A Landau-level droplet of seven spin-polarized fermions at L = 30 with second-level Coulomb repulsion: bounds from smaller clusters

Seven spin-polarized fermions in the plane are restricted to one Landau level, with orbitals of angular momentum 0, 1, 2, … and total angular momentum L = 30, which leaves 28 states. A pair of relative angular momentum m (odd) has the energy V_m = [(2m − 1)!!/(2m)!!] (8m − 3)(8m − 11)/[16(2m − 1)(2m − 3)], which is 1/r in the n = 1 level, scaled. Bound the least interaction energy E.

Bounds are rounded outwards (lower ones down, upper ones up), the certificate's constant down, and the first term of each S(x) up. Gaps come from the printed numbers.

The energy is Σ V_m n_m, where n_m ≥ 0 is the mean number of pairs with that m, so conditions on the n_m bound it from below. The m of the 21 pairs sum to 7/2 times the part of L that isn't in the centre of mass, so Σ m n_m ≤ 7·30/2 = 105, a mean m ≤ 5. The optimum, on the convex hull of V_m, is n₅ = 21, with V₅ = 1073/4096, so E ≥ 21·(1073/4096) → 5.50.

The guiding-centre structure factor at wave number √x is a mean square. Averaged over directions, that says S(x) = 3.5 exp(x/2) + Σ n_m L_m(x) ≥ 0, with Laguerre's L_m. With the first term rounded up, that optimum has S(0.7) ≈ 4.97 + 21·(−0.573) ≈ −7.1. Imposing it at 19 points up to x = 5 gives 6.28, at n₁ ≈ 5.88, n₅ ≈ 8.07, n₇ ≈ 2.33 and n₉ ≈ 4.72 (rounded afterwards). The rounded certificate is V_m ≥ 0.4439 − 0.0235 m + 0.121 L_m(0.6) + 0.000108 L_m(4) for m = 1, 3, …, 29, so E ≥ 21·0.4439 − 0.0235·105 − 0.121·4.73 − 0.000108·25.87 ≥ 6.27. The unrounded certificate, which isn't printed, proves the stronger 6.28.

Clusters give another bound. Let e_k(M) be the least energy of k particles with angular momentum M. Any k of the seven have the same energy per pair as the whole, and a mean internal M ≤ 30(k − 1)/6, so the lower convex hull of e_k over all M ≤ 30 bounds that energy. Only M near the mean are listed, but the hull also takes in the others, bounded by diagonalization or by the hull for k − 1.
k = 3, mean M ≤ 10: for M = 5 to 15, e₃ ≥ 1.1699, 1.0775, 1.0704, 0.9849, 0.8801, 0.8801, 0.8495, 0.7437, 0.7437, 0.7316, 0.6518. The hull rests on M = 9 and 12, so E ≥ (21/3)·[(2/3)·0.8801 + (1/3)·0.7437] ≥ 5.84.
k = 4, mean M ≤ 15: for M = 10 to 20, e₄ ≥ 2.099, 2.099, 1.9828, 1.8956, 1.8069, 1.8069, 1.7238, 1.6782, 1.5858, 1.5858, 1.5417. The hull rests on M = 14 and 18, so E ≥ (21/6)·[(3/4)·1.8069 + (1/4)·1.5858] ≥ 6.13.
k = 5, mean M ≤ 20: for M = 15 to 25, e₅ ≥ 3.3835, 3.3752, 3.297, 3.1712, 3.0861, 2.9936, 2.9936, 2.9096, 2.8179, 2.7761, 2.697. The hull rests on M = 20, so E ≥ (21/10)·2.9936 ≥ 6.28.
k = 6, mean M ≤ 25: for M = 20 to 30, e₆ ≥ 5.0606, 4.9099, 4.9099, 4.8024, 4.7036, 4.5983, 4.5244, 4.4158, 4.4158, 4.3222, 4.2491. The hull rests on M = 21 and 27, so E ≥ (21/15)·[(1/3)·4.9099 + (2/3)·4.4158] ≥ 6.41.

From above, the best single configuration, in the orbitals 1, 2, 3, 4, 5, 7, 8, has n₁, n₃, …, n₁₅ ≈ 5.90, 4.32, 3.82, 3.04, 1.95, 1.08, 0.50, 0.39 and, from all its unrounded n_m, E ≤ 6.67. Diagonalization gives 5.58, 4.28, 4.25, 2.59, 1.88, 1.21, 0.67, 0.50 and E ≤ 6.57.
bound | largest matrix | E ≥ | gap/6.57 | time
pairs | 1 | 5.50 | 16% | –
pairs and S(x) | 1 | 6.28 | 4.4% | 4 ms
k = 3 | 19 | 5.84 | 11% | 9 ms
k = 4 | 84 | 6.13 | 6.7% | 20 ms
k = 5 | 141 | 6.28 | 4.4% | 20 ms
k = 6 | 110 | 6.41 | 2.4% | 30 ms

For L = 27 to 32, the best of these methods, rerun at each L, put E in [6.70, 6.82], [6.60, 6.67], [6.50, 6.67], [6.41, 6.57], [6.31, 6.45], [6.22, 6.35]. So it falls strictly on reaching L = 28, where the lowest state can't be a centre-of-mass excitation.